Young-diagram inequalities for an SU(3) strip with three sites, one heptagon and one octagon per cell

For each n ∈ ℤ, the sites aₙ, bₙ and cₙ have three states (colours), P swaps two sites, and

H = Σₙ [4 P(aₙ, aₙ₊₁) + 3 [P(aₙ, bₙ₊₁) + P(cₙ, aₙ₊₂) + P(bₙ, cₙ₊₁)]].

Bound the ground-state energy per cell, e, in exact rationals.

Bounds are rounded outwards (lower ones down, upper ones up), but values after ≈ are rounded to the nearest. The gap and percentages come from the printed bounds.

Averaged over n, let x = ⟨P(aₙ, aₙ₊₁)⟩, y = ⟨P(aₙ, bₙ₊₁) + P(cₙ, aₙ₊₂)⟩/2 and z = ⟨P(bₙ, cₙ₊₁)⟩, so that e = 4x + 6y + 3z. A block here is two groups of sites, with one coupling inside each and one between them. The sum P(A) of all swaps in a group equals Σ(column − row) over the boxes of its Young diagram, which has at most three rows and is written by row lengths. The swaps across are P(A; B) = P(A ∪ B) − P(A) − P(B), and α⊗β → γ gives the diagrams of A, B and A ∪ B. A block's lowest level, averaged over its images under the lattice's symmetries, is a linear inequality on the means, and a linear program combines these.

Single bonds give x ≥ −1, y ≥ −1 and z ≥ −1, so e ≥ −4 − 6 − 3 = −13. Such blocks of three gain nothing in x, y and z alone.

Blocks of four sites:
- P(a₁, a₃, b₃; a₂) is least for [21]⊗[1] → [211], at −2 − 0 = −2, so 2x + y ≥ −2 (the last optimum had −3).
- P(c₁, a₂, b₄; a₃) is least for [21]⊗[1] → [211], at −2 − 0 = −2, so x + 2y ≥ −2 (was −3).
Then e = (2/3)(2x + y) + (8/3)(x + 2y) + 3z ≥ −4/3 − 16/3 − 3 = −29/3 ≈ −9.6667. An optimal point is x = −2/3, y = −2/3, z = −1.

Blocks of five sites:
- P(c₁, a₂, a₄, b₄; a₃) is least for [22]⊗[1] → [221], at −2 − 0 = −2, tied with [31]⊗[1] → [311], so x + y ≥ −1 (was −4/3).
Then e = 2(x + y) + 2(x + 2y) + 3z ≥ −2 − 4 − 3 = −9. An optimal point is x = 0, y = −1, z = −1. Such blocks of six gain nothing in x, y and z alone.

All two-group blocks of up to six among nine consecutive sites (ordered a₁, b₁, c₁, a₂, …), with 16 unknowns, stay at −9.

From above, take products of antisymmetrized blocks. A swap is −1 inside one, and between blocks its mean is the chance of equal colours. Periods of 1, 2, 3 and 4 cells were searched.
- Single sites, repeated every two cells: give colour 1 to a₁, b₁, colour 2 to c₁, a₂ and colour 3 to b₂, c₂. Then x = 0, y = 0 and z = 0, so e ≤ 0.
- Pairs, repeated every two cells: antisymmetrize a₁b₂ in colours {1, 2} and b₁c₂ in colours {1, 2}; give colour 3 to c₁, a₂. Then x = 0, y = (−1 + 3×0)/4 = −1/4 and z = (−1 + 0)/2 = −1/2, so e ≤ −3.
- Up to three sites, repeated every cell: antisymmetrize a₁b₂c₃ in a singlet. Then x = 1/3, y = (−1 + 1/3)/2 = −1/3 and z = −1, so e ≤ −11/3 ≈ −3.6667.

Numerically, weighted clusters of 9 sites certify e ≥ −8.599 (0.6 s for the best cluster tried), and a matrix-product state of bond dimension 32 certifies e ≤ −5.789 (7 s). The gap between the rational bounds −9 and −11/3 is 5.33, about 53% of the best upper bound's depth below the infinite-temperature energy of 13/3.

The matrix-product state has x = −0.281, y = −0.344 and z = −0.867 (uncertified).

With coupling J on the y and z bonds, e = 4x + 2Jy + Jz. The inequalities above give:

J | optimal x, y, z | e ≥
0 to 2 | −1, 0, −1 | −4 − J
2 to 16 | 0, −1, −1 | −3J